Exactly solvable pieces for the spin-1/2 Heisenberg model on a modulated dice lattice, J = (1, 1/4, 3/4)

Spins 1/2 sit on an infinite dice lattice with a periodic pattern of couplings. Its 2D cell has twelve sites (A, B1 to B3, C1 to C6, D1, D2), and C4(0,1) is C4 shifted by (0,1) cells. Each cell's 24 bonds form three symmetry classes:
class 1, J₁ = 1: A–C1, A–C2, A–C3, A–C4(0,1), A–C5, A–C6 (making six-arm stars)
class 2, J₂ = 1/4: B1–C2, B1–C3, B1–C4, B1–C5(0,−1), B2–C1, B2–C3, B2–C4(1,0), B2–C6(1,−1), B3–C1(−1,0), B3–C2, B3–C5(−1,0), B3–C6 (making a connected net)
class 3, J₃ = 3/4: B1–D1, B1–D2, B2–D1(1,0), B2–D2, B3–D1, B3–D2(−1,1) (making a connected net)
H = Σ J Sᵢ·Sⱼ counts each bond once, with ħ = 1. Bound the ground-state energy per site, e.

Decimal bounds are rounded outwards (lower ones down, upper ones up). Gaps and percentages come from the printed numbers.

Let cₖ be the mean of ⟨S·S⟩ over class k. The classes have 1/2, 1 and 1/2 bonds per site, so e = (1/2)c₁ + (1/4)c₂ + (3/8)c₃. An operator inequality on a small piece, averaged over its symmetry copies, constrains c₁, c₂ and c₃ in any state. Minimizing e under such constraints gives a lower bound. A piece's sites are numbered as listed, and a sum of spins shares its letter with its quantum number.

Single bonds allow −3/4 ≤ c₁, c₂, c₃ ≤ 1/4, so e ≥ −27/32, with the optimum c = (−3/4, −3/4, −3/4).

Stars.
(a) On the three-arm star {D1, B1, B3, B2(−1,0)}, K = S₂+S₃+S₄ and T = S₁+K give S₁·K = (1/2)T(T+1) − (1/2)K(K+1) − 3/8, with minimum −5/4 at (K, T) = (3/2, 1) (next −3/4 at (1/2, 0), then 1/4 at (1/2, 1)). Its three bonds of class 3 give 3c₃ ≥ −5/4, which the last optimum's −9/4 violates.
(b) On the six-arm star {A, C1, C2, C3, C5, C6, C4(0,1)}, K = S₂+…+S₇ and T = S₁+K give S₁·K = (1/2)T(T+1) − (1/2)K(K+1) − 3/8, with minimum −2 at (K, T) = (3, 5/2) (next −3/2 at (2, 3/2), then −1 at (1, 1/2)). Its six bonds of class 1 give 6c₁ ≥ −2, which the last optimum's −9/2 violates.
(c) The six-arm star {B1, C2, C3, C4, D1, D2, C5(0,−1)} has the levels of (b). Its bonds 1–2, 1–3, 1–4, 1–7 (class 2) and 1–5, 1–6 (class 3) give 4c₂ + 2c₃ ≥ −2, which the last optimum's −9/2 violates.
By (a), (b) and (c), e = (1/12)(3c₃) + (1/12)(6c₁) + (1/16)(4c₂ + 2c₃) ≥ −5/48 − 1/6 − 1/8 = −19/48, now at c = (−1/3, −7/24, −5/12).

Complete multipartite pieces.
(d) On the square {A, B1, C2, C3} (opposite corners first), K = S₁+S₂, L = S₃+S₄ and T = K+L give K·L = (1/2)T(T+1) − (1/2)L(L+1) − (1/2)K(K+1), with minimum −2 at (K, L, T) = (1, 1, 0) (next −1 at (1, 1, 1)). Its bonds 1–3, 1–4 (class 1) and 2–3, 2–4 (class 2) give 2c₁ + 2c₂ ≥ −2, which the last optimum's −5/4 satisfies.
They gain nothing, as c = (−1/3, −7/24, −5/12) still satisfies both inequalities kept for these pieces. The other is 2c₂ + 2c₃ ≥ −2, from equal weights on the square {B1, B2, C3, D2} (opposite corners first).

Trial states give upper bounds.
Put C1, C2, C3, C4, C5, C6, D1 and D2 down and A, B1, B2 and B3 up in every cell. Then 6 of 6, 12 of 12 and 6 of 6 bonds are antiparallel, so c = (−1/4, −1/4, −1/4) and e ≤ −9/32 = −0.28125.
On each antiparallel bond of class 1 or 3, with i up and j down, now apply exp(−2iθ SˣᵢSʸⱼ), and write s = sin θ, u = cos θ. These gates commute, and a partner of spin S shortens a site's mean spin by u^(2S). Summing 2S over a site's partners gives m = 6 (A), 2 (B1, B2, B3), 1 (C1, C2, C3, C4, C5, C6) and 3 (D1, D2). With g = uᵐ⁻¹, a gated bond's ⟨S·S⟩ is multiplied by gᵢgⱼ + s(gᵢ + gⱼ), and any other's by u^(2S) for each partner that its ends don't share:
  c₁ = −(1/4)u⁵ − (1/4)s − (1/4)su⁵
  c₂ = −(1/4)u³
  c₃ = −(1/4)u³ − (1/4)su − (1/4)su²
At s = 0.32, c ≈ (−0.3319, −0.2126, −0.3602) and e ≤ −0.3541.
Or isolate the six-arm star {A, C1, C2, C3, C5, C6, C4(0,1)}, the two-arm star {D2, B1, B2} and the bond {B3, D1}, repeated in every cell. Rotation-averaged ground states make all other bonds vanish. On {A, C1, C2, C3, C5, C6, C4(0,1)}, the levels are those of (b). On {D2, B1, B2}, K = S₂+S₃ and T = S₁+K give (3/4)S₁·K = (3/8)T(T+1) − (3/8)K(K+1) − 9/32, with minimum −3/4 at (K, T) = (1, 1/2). So e ≤ (−2 − 3/4 − 9/16)/12 = −53/192 < −0.2760.

Each row keeps the pieces above it, except in the last column. Gaps run from the exact fractions above to the −0.3541 of the gated state, relative to its magnitude.
pieces added | inequalities kept for these pieces (the strongest for each left side) | e ≥ | gap | e ≥ from these and single bonds
single bonds | 6 | −0.8438 | 138% | −0.8438
stars | 9 | −0.3959 | 12% | −0.3959
complete multipartite pieces | 2 | −0.3959 | 12% | −0.7188
The last column also rests on:
  for complete multipartite pieces, e = (1/4)c₁ + (3/8)c₃ + (1/8)(2c₁ + 2c₂) ≥ −3/16 − 9/32 − 1/4 = −23/32
Of the inequalities kept in all rows together, six aren't printed above, as no bound in the table needs them.

So −0.3959 ≤ e ≤ −0.3541. The gated state leaves slack 0.1694 in (a), 0.0086 in (b) and 0.4292 in (c). Multiplied by 1/12, 1/12 and 1/16, that is 34%, 2% and 64% of the gap of 0.0418. With e ≤ −0.3541, single bonds and the lettered inequalities force −0.334 ≤ c₁ ≤ −0.249; −0.376 ≤ c₂ ≤ −0.124; −0.417 ≤ c₃ ≤ −0.249.

Varying J₃ alone also uses:
  4c₂ ≥ −3/2, from equal weights on the four-arm star {B1, C2, C3, C4, C5(0,−1)}
The bound is then a broken line:
J₃ | optimal c | e ≥
0 to 1/4 | (−1/3, −3/8, −1/4) | −25/96 − (1/8)J₃
1/4 to 2 | (−1/3, −7/24, −5/12) | −23/96 − (5/24)J₃